Three electrons on a ring with two barriers

Three electrons (ħ = m = 1) move in the continuum on a ring of circumference 16, with −8 ≤ x ≤ 8, in the potential v(x) = 0.2χ[−1.25, −0.75] + χ[0.75, 1.25], where χ is 1 on its interval and 0 elsewhere. They have the softened Coulomb repulsion w(r) = 1/√(r² + 0.25) along the chord r = (16/π)|sin(πΔx/16)|. E is the lowest doublet without flux. What does a flux Φ of half a quantum do?

Bounds, including those on w and one-electron levels, are rounded outwards (lower ones down, upper ones up). Gaps come from the printed numbers.

The lowest one-electron levels are:
Φ | orbital | free wavenumber | energy to first order in v | certified at least
0 | 1 | 0 | 0 + 0.038 | 0.015
0 | 2, 3 | ±(1/8)π | 0.077 + 0.037 ± 0.032 | 0.082, 0.134
0 | 4, 5 | ±(1/4)π | 0.308 + 0.038 ± 0.024 | 0.321, 0.368
½ | 1, 2 | ±(1/16)π | 0.019 + 0.037 ± 0.036 | 0.020, 0.060
½ | 3, 4 | ±(3/16)π | 0.173 + 0.037 ± 0.027 | 0.183, 0.235
Dropping w gives E ≥ 2 × 0.015 + 0.082 = 0.112, and w ≥ w(16/π) ≥ 0.195 for each of three pairs raises that to 0.697.

A preliminary trial state gives E ≤ 1.04. Bazley's inequality w ≥ P[P(w + c)⁻¹P]⁻¹P − c holds for any projection P and shift c > 0. If P keeps the orbital products with energy under the cutoff 1.04 + 3c, all others stay at or above 1.04, and a finite matrix gives the bound. Projected singly, the pairs in the orbitals (1,1,2), even or odd under exchange, would trade means for harmonic means:
pair | number | ⟨w⟩ | 1/⟨1/(w + 0.2)⟩ − 0.2
(1,1) even | 1 | 0.534 | 0.376
(1,2) odd | 1.5 | 0.471 − 0.222 ≈ 0.249 | 0.237
(1,2) even | 0.5 | 0.471 + 0.222 ≈ 0.693 | 0.497
First order is about 0.112 + 0.534 + 1.5 × 0.249 + 0.5 × 0.693 ≈ 1.366. The cutoff 1.64 keeps 123 doublets and gives 1.028. The best trial state's main configurations in the first eight orbitals have these uncertified weights.
orbitals | energy | in that matrix's lowest state | in the best trial state
(1,1,2) | 2 × 0.015 + 0.082 = 0.112 | 0.5311 | 0.5240
(2,3,3) | 0.082 + 2 × 0.134 = 0.350 | 0.1384 | 0.1394
(1,2,3) | 0.015 + 0.082 + 0.134 = 0.231 | 0.1298 | 0.1297
(1,3,4) | 0.015 + 0.134 + 0.321 = 0.470 | 0.0553 | 0.0566
(1,2,5) | 0.015 + 0.082 + 0.368 = 0.465 | 0.0551 | 0.0562
(1,1,4) | 2 × 0.015 + 0.321 = 0.351 | 0.0356 | 0.0360
(2,3,5) | 0.082 + 0.134 + 0.368 = 0.584 | 0.0122 | 0.0128
all others | – | 0.0425 | 0.0453

Rayleigh–Ritz gives upper bounds, and gaps are relative to w's effect, 0.918.
c | cutoff | states | lower | upper | gap | time
0.2 | 1.64 | 123 | 1.0285 | 1.0304 | 0.21% | 40 ms
0.7 | 3.14 | 340 | 1.02938 | 1.02995 | 0.062% | 80 ms
2 | 7.04 | 1205 | 1.029701 | 1.029791 | 0.0098% | 0.75 s
So 1.029701 ≤ E ≤ 1.029791. The trial state has ⟨Σw⟩ ≈ 0.787 and largest natural occupations 1.427, 0.947, 0.497, 0.075.

The same method encloses the other states.
state | bound without w | main orbitals and weight | lower | upper | minus E
lowest quartet at Φ = 0 | 0.231 | (1,2,3), 95% | 1.021078 | 1.021116 | [−0.008713, −0.008585]
lowest doublet at Φ = ½ | 0.100 | (1,1,2), 53% | 1.016267 | 1.016358 | [−0.013524, −0.013343]
lowest quartet at Φ = ½ | 0.263 | (1,2,3), 95% | 1.051733 | 1.051765 | [0.021942, 0.022064]
The flux lowers the ground state by between 0.004720 and 0.004849. The ground state is a quartet at Φ = 0 and a doublet at Φ = ½.

Other repulsions give:
w | ground state at Φ = 0 | at Φ = ½ | shift
0.1/√(r² + 0.25) | doublet [0.23182, 0.23193] | doublet [0.22068, 0.22080] | [−0.01125, −0.01102]
0.25/√(r² + 0.25) | doublet [0.38985, 0.39011] | doublet [0.37827, 0.37852] | [−0.01184, −0.01133]
0.5/√(r² + 0.25) | doublet [0.61984, 0.62049] | doublet [0.60730, 0.60793] | [−0.01319, −0.01191]
1.5/√(r² + 0.25) | quartet [1.40139, 1.40147] | doublet [1.40234, 1.40250] | [0.00087, 0.00111]